Is there a gap in a qubit chain with the moves 0101 ↔ 1111, 0110 ↔ 1101 and 1000 ↔ 1010?

Each site of an infinite chain has the states |0⟩, |1⟩, and H = Σhᵢ, where hᵢ acts on 4 consecutive sites as P₁ + P₂ + P₃ + P₄, with orthogonal projectors on
P₁: |0101⟩ − |1111⟩
P₂: |0110⟩ + 2|1101⟩
P₃: |1000⟩ − |1010⟩
P₄: |0011⟩
Bound Δ, the infimum of the positive spectrum over all finite defects and domain walls between zero-energy states.

All bounds are rounded outwards (lower ones down, upper ones up).

Up to period 3, the repeating patterns on which no term acts are 0 and 001.

Upper bounds. H maps a finite defect in such patterns only to other shapes and positions of it, and any positive level among these is at least Δ (z is the Bloch phase per step, tried at ±1). A search of hundreds of defects for low levels gave these examples:
- …000 11 100100… cannot move. On it H = 1.
- …000 1 010010…, …000 111 100100… and …000 100 001001… form a closed class, which stays in place. On it 2H = [[2,−1,−1], [−1,3,0], [−1,0,1]]. Here the lowest level is (2 − √3)/2 ≤ 0.1340.
- …000 1 100100… reaches more than 1000 shapes. Keeping 3, 10, 40, 200, 1000 of them, always adding the narrowest neighbour (widths up to 4, 5, 6, 8, 10), and minimizing ⟨H²⟩/⟨H⟩, which ignores zero modes, gives Δ ≤ 1.15, 0.415, 0.269, 0.0872, 0.0836, the last at z = −1.

On 5 sites, h₁+h₂ splits the strings on which it acts into connected classes:
00011 (and 2 more with this spectrum): 1
00101 01111 (and 2 more with this spectrum): [[1,−1], [−1,1]]/2, eigenvalues 0, 1
00110 01101 11011: [[6,2,0], [2,5,2], [0,2,4]]/5, eigenvalues 2/5, 1, 8/5
01000 01010 11110: [[1,−1,0], [−1,2,−1], [0,−1,1]]/2, eigenvalues 0, 1/2, 3/2
01011 10001 10101 11111: [[1,0,0,−1], [0,1,−1,0], [0,−1,2,−1], [−1,0,−1,2]]/2, characteristic polynomial x(x − 1)(2x² − 4x + 1), eigenvalues 0, (2 − √2)/2, 1, (2 + √2)/2
01100 11000 11010: [[2,0,4], [0,5,−5], [4,−5,13]]/10, characteristic polynomial x(5x² − 10x + 3), eigenvalues 0, (5 − √10)/5, (5 + √10)/5

On 7 sites, h₁+h₂+h₃+h₄ has these lowest classes:
0001000 0001010 0011110: [[1,−1,0], [−1,2,−1], [0,−1,3]]/2, characteristic polynomial (x − 1)(4x² − 8x + 1), eigenvalues (2 − √3)/2, 1, (2 + √3)/2
the 35 strings connected to 0001011: eigenvalues 0.0405, 0.0592, 0.183, 0.202, …
the 12 strings connected to 0010111: eigenvalues 0.127, 0.213, 0.485, 0.626, …
the 11 strings connected to 0100101: eigenvalues 0.0326, 0.138, 0.378, 0.522, …
the 17 strings connected to 0100110: eigenvalues 0.0670, 0.130, (3 − √5)/4, 0.379, …
0101100 0111000 0111010 1000000 1000100 1010000 1010100 1111100: [[7,0,4,0,0,0,0,−5], [0,5,−5,0,0,0,0,0], [4,−5,13,0,0,0,0,0], [0,0,0,5,0,−5,0,0], [0,0,0,0,5,0,−5,0], [0,0,0,−5,0,10,−5,0], [0,0,0,0,−5,−5,15,−5], [−5,0,0,0,0,0,−5,10]]/10, characteristic polynomial x(x − 1)(2x² − 4x + 1)(80x⁴ − 320x³ + 380x² − 140x + 13), eigenvalues 0, 0.140, (2 − √2)/2, 0.420, 1, …

Lower bounds. Let εₘ be the least nonzero level of m consecutive terms with open ends. Terms more than 3 apart commute, so their products are ≥ 0, and ‖h‖ ≤ 1. Squaring the block and adding its translates, as Knabe did, then gives Δ ≥ (mεₘ − 3²)/(m − 3), which no length below makes positive. A semidefinite program also looks for a γ for which H² − γH splits into positive m-term pieces and positive distant products, so Δ ≥ γ.
m | largest matrix | εₘ ≥ | in the class of | unknowns in the program | γ | seconds
4 | 35 | 0.0326 | 0100101 | 151 | fails (≈ −0.70) | 0.07
5 | 206 | 0.00716 | 00000110 | 1007 | fails (≈ −0.12) | 2
6 | 449 | 0.0106 | 000000110 | – | not run | 0.1

So Δ ≤ 0.0836, and none of these lower bounds is positive.